A donor in a prolate valley and a magnetic field

The masses along x, y and z are 1, 1 and 20. In effective atomic units H = ½(p_x + A_x)² + ½(p_y + A_y)² + 0.025p_z² − 1/r, with A = 0.25(−y, x, 0) for a field B = 0.5. Enclose E, the second level with L_z = m = −2 and odd parity under z → −z, in the 3D continuum.

Bounds are rounded outwards (lower ones down, upper ones up), and each ε up to which W ≥ 0 is proved is rounded down. Gaps and percentages come from the printed numbers.

Without the attraction the spectrum starts at E₀ = 0.25, the lowest Landau level.

Lowering every inverse mass to 0.05 and dropping the harmonic term leaves a Coulomb level with n = 5, so E ≥ −1/(2·0.05·5²) − 0.5 ≥ −0.9000.

To prove E ≥ ε, show that H − ε has at most one negative eigenvalue. For a share t of the kinetic energy, write H − ε = [t(p² + λ²)/2 − 1/r] + W. The bracket is diagonal in the Sturmians, which are Coulomb functions with the common exponent λ and ⟨1/r⟩ = 1. Its entries are tλn − 1, with n = radial nodes + ℓ + 1, so only the first few are negative. W is a sum of squares ‖Xψ‖². Projecting each Xψ on a few Sturmians can only lower it, and leaves a finite matrix (Bazley–Fox).

Take t = 0.05, λ = 3.4 and ε = −0.0766, so that W = 0.475|p_x − ip_y − 0.25i(x − iy)|² + 0.0015625(x² + y²) + 0.0001 in this sector, where |X|² means X†X. Drop the last term, which is positive. Let c₁ to c₈ be ψ's coefficients on (nℓ) = 4f, 5f, 6f, 6h, 7f, 7h, 8f, 8h. The bracket is nonnegative on all others, and on these it gives
  −0.32c₁² − 0.15c₂² + 0.02c₃² + 0.02c₄² + 0.19c₅² + 0.19c₆² + 0.36c₇² + 0.36c₈².
Projected on n ≤ 6, the term in |p_x − ip_y − 0.25i(x − iy)|² adds
  3.435(c₁ + 0.4349c₂ − 0.1782c₃ + 0.4520c₄ − 0.1171c₅ + 0.1398c₆ + 0.006716c₇ − 0.007301c₈)²
  + 2.820(c₂ + 0.2262c₃ − 0.06567c₄ − 0.4185c₅ + 0.5076c₆ + 0.02192c₇ − 0.02383c₈)².
The term in x² + y² adds
  0.002385(c₁ − (3√2/4)c₂ + (1/2)c₃ − (√5/5)c₄ − (√30/60)c₅ + (√15/30)c₆)²
  + 0.003280(c₂ − √2 c₃ + (4√10/55)c₄ + (√15/5)c₅ − (√30/11)c₆ − 0.1557c₇ + 0.1693c₈)²
  + 0.001704(c₃ − 1.351c₅ + (2√330/75)c₇)²
  + 0.001952(c₄ − (41√3/90)c₆ + (√78/45)c₈)²
  + 5.248e-4(c₅ − (2√11/11)c₇)²
  + 0.001344(c₆ − (√26/13)c₈)².
The sum has the diagonal 3.12, 3.33, 0.282, 0.737, 0.737, 0.987, 0.362, 0.362. Eliminating c₈ down to c₁ gives the pivots 0.362, 0.362, 0.980, 0.300, 0.720, 0.045, 0.186, −0.243. With only one negative pivot, E ≥ −0.0766.

Now every square is projected on n ≤ N + 1 and ℓ ≤ max ℓ + 1. The upper bound is Rayleigh–Ritz's on n ≤ N, with its own λ, and both are checked in interval arithmetic.
N | max ℓ | functions | λ | t | lower | upper | gap/binding | seconds, given λ
5 | 4 | 2 | 3.5 | 0.047 | −0.08 | 0.46 | 2.5 | 0.1
6 | 5 | 4 | 2.9 | 0.05 | 0.002 | 0.079 | 0.36 | 0.1
8 | 7 | 9 | 2.5 | 0.049 | 0.0295 | 0.051 | 0.10 | 0.1
10 | 9 | 16 | 2.5 | 0.049 | 0.03507 | 0.0393 | 0.020 | 0.09
13 | 12 | 30 | 2.5 | 0.049 | 0.035807 | 0.03658 | 0.0036 | 0.1
17 | 16 | 56 | 3 | 0.04 | 0.0358940 | 0.035925 | 1.4e-4 | 0.1
23 | 20 | 108 | 3 | 0.04 | 0.03589668 | 0.03589774 | 5.0e-6 | 0.2
31 | 24 | 198 | 3 | 0.04 | 0.035896770 | 0.035896808 | 1.8e-7 | 0.2
The binding energy obeys 0.214103192 ≤ E₀ − E ≤ 0.214103230, and relative gaps use its lower end. The earlier lower bounds fall short of the best upper one by 437% (heaviest mass) and 53% (the worked projection).

At N = 17 and ε = 0.0358940, W = 0.48|p_x − ip_y − 0.25i(x − iy)|² + 0.00125(x² + y²) + 0.005p_z² + 0.004106. Without the term in |p_x − ip_y − 0.25i(x − iy)|², the bound is −0.25; without x² + y², the bound is 0.022; without p_z², the bound is 0.025.

Keeping only the lowest angular momenta, at N = 17 and the same λ, with t searched afresh:
max ℓ | its weight in ψ at N = 31 (uncertified) | lower | upper
3 | 0.4666 | −0.056 | 0.35
5 | 0.3594 | 0.008 | 0.057
7 | 0.1389 | 0.0316 | 0.0438
9 | 0.0292 | 0.03527 | 0.0384
11 | 0.0050 | 0.035799 | 0.03653

At N = 17 and λ = 3, a small t leaves more Sturmians with tλn < 1, and a large t makes W ≥ 0 fail sooner:
t | 1/(tλ) | W ≥ 0 is proved up to ε = | lower
0.004 | 83.3 | 0.2290 | none found
0.01 | 33.3 | 0.1975 | none found
0.02 | 16.7 | 0.1450 | 0.0358930
0.04 | 8.33 | 0.0400 | 0.0358940
0.044 | 7.58 | 0.0190 | 0.0189

The best Ritz function's moments (uncertified) are ⟨1/r⟩ ≈ 0.268, ⟨x² + y²⟩ ≈ 10.7, ⟨z²⟩ ≈ 6.37, ⟨p_x² + p_y²⟩ ≈ 0.844 and ⟨p_z²⟩ ≈ 1.89.

Other levels, bounded the same way:
sector | level | lower | upper | level − E ≥ | ≤
m = 0, even in z | 1 | −1.02742 | −1.02738 | −1.06332 | −1.06327
m = 0, odd in z | 1 | −0.46185 | −0.46184 | −0.49775 | −0.49773
m = −1, even in z | 1 | −0.21375 | −0.21374 | −0.24965 | −0.24963
m = −2, odd in z | 1 | −0.03067 | −0.03065 | −0.06657 | −0.06654

Varying B:
B | E₀ | binding at least | at most
0.15 | 0.075 | 0.13627 | 0.13629
0.35 | 0.175 | 0.18730 | 0.18731
0.5 | 0.25 | 0.21410 | 0.21411
0.7 | 0.35 | 0.24264 | 0.24265